A lower bound from overlapping impurity models for an open sawtooth chain of 7 triangles in the Hubbard model

The 15 sites have one orbital each, and the 21 bonds are 1–2–…–8, 1–9, 2–9, 2–10, 3–10, 3–11, 4–11, 4–12, 5–12, 5–13, 6–13, 6–14, 7–14, 7–15 and 8–15. The Hamiltonian is H = −t Σ hᵢⱼ + U Σ nᵢ↑nᵢ↓, where hᵢⱼ = Σσ (c†ᵢσ cⱼσ + h.c.) hops along a bond. Here t = 1 and U = 2, so energies are in units of t.

We bound E₀, the lowest energy of this finite lattice model with 15 electrons, by writing H as small impurity models plus free electrons.

Bounds are rounded outwards (lower ones down, upper ones up). Gaps and their percentages come from the printed numbers.

The one-electron levels are −3.112, −2.755, −2.218, −1.578, −0.941, −0.421, −0.102, 1 (twice), 1.249, 1.293, 1.382, 1.535, 1.741 and 1.926, so 15 free electrons leave an open shell, with one in the two orbitals at 1. The best determinant found gives −13.835 and a matrix-product state of bond dimension 320 gives E₀ ≤ −14.614. The difference, 0.779, serves as the correlation energy.

Let P be the spin-summed density matrix of free electrons at a temperature τ. For τ = 1, the best of seven tried for single sites, the chemical potential is 0.17 and the occupations, each rounded from its full value, are 1.93, 1.90, 1.83, 1.70, 1.50, 1.29, 1.13, 0.61 (×2), 0.51, 0.49, 0.46, 0.41, 0.34 and 0.29. In P, site i is tied to just one other orbital, its bath fᵢ ∝ Σ Pᵢⱼcⱼ over j ≠ i. Since 2n↑n↓ = (n − 1)² + (n − 1), we take from H, for each site, the two-orbital piece (nᵢ − 1)² − vΣσ(c†ᵢσfᵢσ + h.c.) + a(nᵢ − 1) + b(Σσ f†ᵢσfᵢσ − 1), with fᵢ normalized. What remains has no interaction, and the lowest energies of all the parts add up to a lower bound, although the fᵢ overlap. A piece's lowest energy is taken over all electron numbers. Below, fᵢ is row i of 100P, rounded and without its smallest entries, for the first of the equivalent sites; v, a and b are tuned; and the slack is the piece's mean in the symmetry-averaged trial state less its bound.

sites | fᵢ ∝ | v | a | b | energy ≥ | slack
1, 8, 9, 15 | 41c₉ + 36c₂ − 5c₁₀ − 4c₃ | 0.56 | −0.56 | −0.47 | −0.7366 | 0.077
2, 7 | 37c₁₀ + 36c₁ + 36c₉ + 33c₃ − 4c₄ − 4c₁₁ | 0.81 | −0.15 | −0.54 | −1.2199 | 0.061
3, 6 | 37c₁₀ + 37c₁₁ + 33c₂ + 33c₄ − 4c₁ − 4c₅ − 4c₉ − 4c₁₂ | 0.72 | −0.14 | −0.48 | −1.0436 | 0.062
4, 5 | 37c₁₁ + 37c₁₂ + 33c₃ + 33c₅ − 4c₂ − 4c₆ − 4c₁₀ − 4c₁₃ | 0.74 | −0.13 | −0.48 | −1.0825 | 0.063
10, 14 | 37c₂ + 37c₃ − 5c₁ − 5c₉ − 5c₁₁ − 4c₄ | 0.67 | −0.66 | −0.57 | −0.9317 | 0.036
11, 13 | 37c₃ + 37c₄ − 5c₁₀ − 5c₁₂ − 4c₂ − 4c₅ | 0.67 | −0.67 | −0.58 | −0.9349 | 0.038
12 | 37c₄ + 37c₅ − 5c₁₁ − 5c₁₃ − 4c₃ − 4c₆ | 0.67 | −0.66 | −0.58 | −0.9328 | 0.037

The 15 pieces add up to at least −14.3044. H's one-body matrix less theirs has eigenvalues e = 0.513, 0.719, 0.899, 0.946, 0.960, 0.970, 0.974, 0.986 (twice), 0.993, 0.996, 1.006, 1.033, 1.075 and 1.106, and the remainder is Σ e(n − 1) over those orbitals. With 15 electrons Σ e(n − 1) is at least −1.215, so E₀ ≥ −1.215 − 14.3044 = −15.5194. The 15 pieces' slacks add up to 0.865, which is 96% of the 0.9054 between this and the upper bound.

With P unrounded, τ sets how far the baths reach. A piece can also be a bond with its baths (orthogonalized to it and each other), any one-body terms and tuned shares of U. Each bound is found and verified in about 0.2 s for sites and 1.1 s for bonds, and gaps are shares of the correlation energy.

τ | neighbours' share of Σ Pᵢⱼ², i ≠ j | E₀ ≥ from 15 sites | gap | E₀ ≥ from 21 bonds | gap
0.1 | 84% | −15.758 | 147% | −15.034 | 54%
0.2 | 85% | −15.715 | 141% | −15.038 | 54%
0.3 | 87% | −15.677 | 136% | −15.045 | 55%
0.5 | 92% | −15.603 | 127% | −15.045 | 55%
0.7 | 96% | −15.565 | 122% | −15.043 | 55%
1 | 98% | −15.544 | 119% | −15.059 | 57%
2 | 99.8% | −15.607 | 127% | −15.112 | 64%

At τ = 0.1, the 31 connected triples with their baths (up to six orbitals, 61 s) give E₀ ≥ −14.773, a gap of 20%. Without baths, the bounds and gaps are −20.904 (807%) for sites, −19.736 (658%) for bonds, −15.503 (114%) for triples and −15.224 (78%) for connected sets of four. At best, −14.773 ≤ E₀ ≤ −14.614. At other U, the best of those temperatures give:

U | best determinant | E₀ ≤ | τ | E₀ ≥ from sites | gap | τ | E₀ ≥ from bonds | gap
0.5 | −19.3817 | −19.4311 | 0.2 | −19.5692 | 280% | 0.1 | −19.4616 | 62%
1 | −17.520 | −17.717 | 0.3 | −18.068 | 178% | 0.1 | −17.831 | 58%
4 | −7.430 | −9.701 | 2 | −11.980 | 100% | 2 | −10.918 | 54%
8 | −3.536 | −5.093 | 2 | −8.061 | 191% | 2 | −6.564 | 94%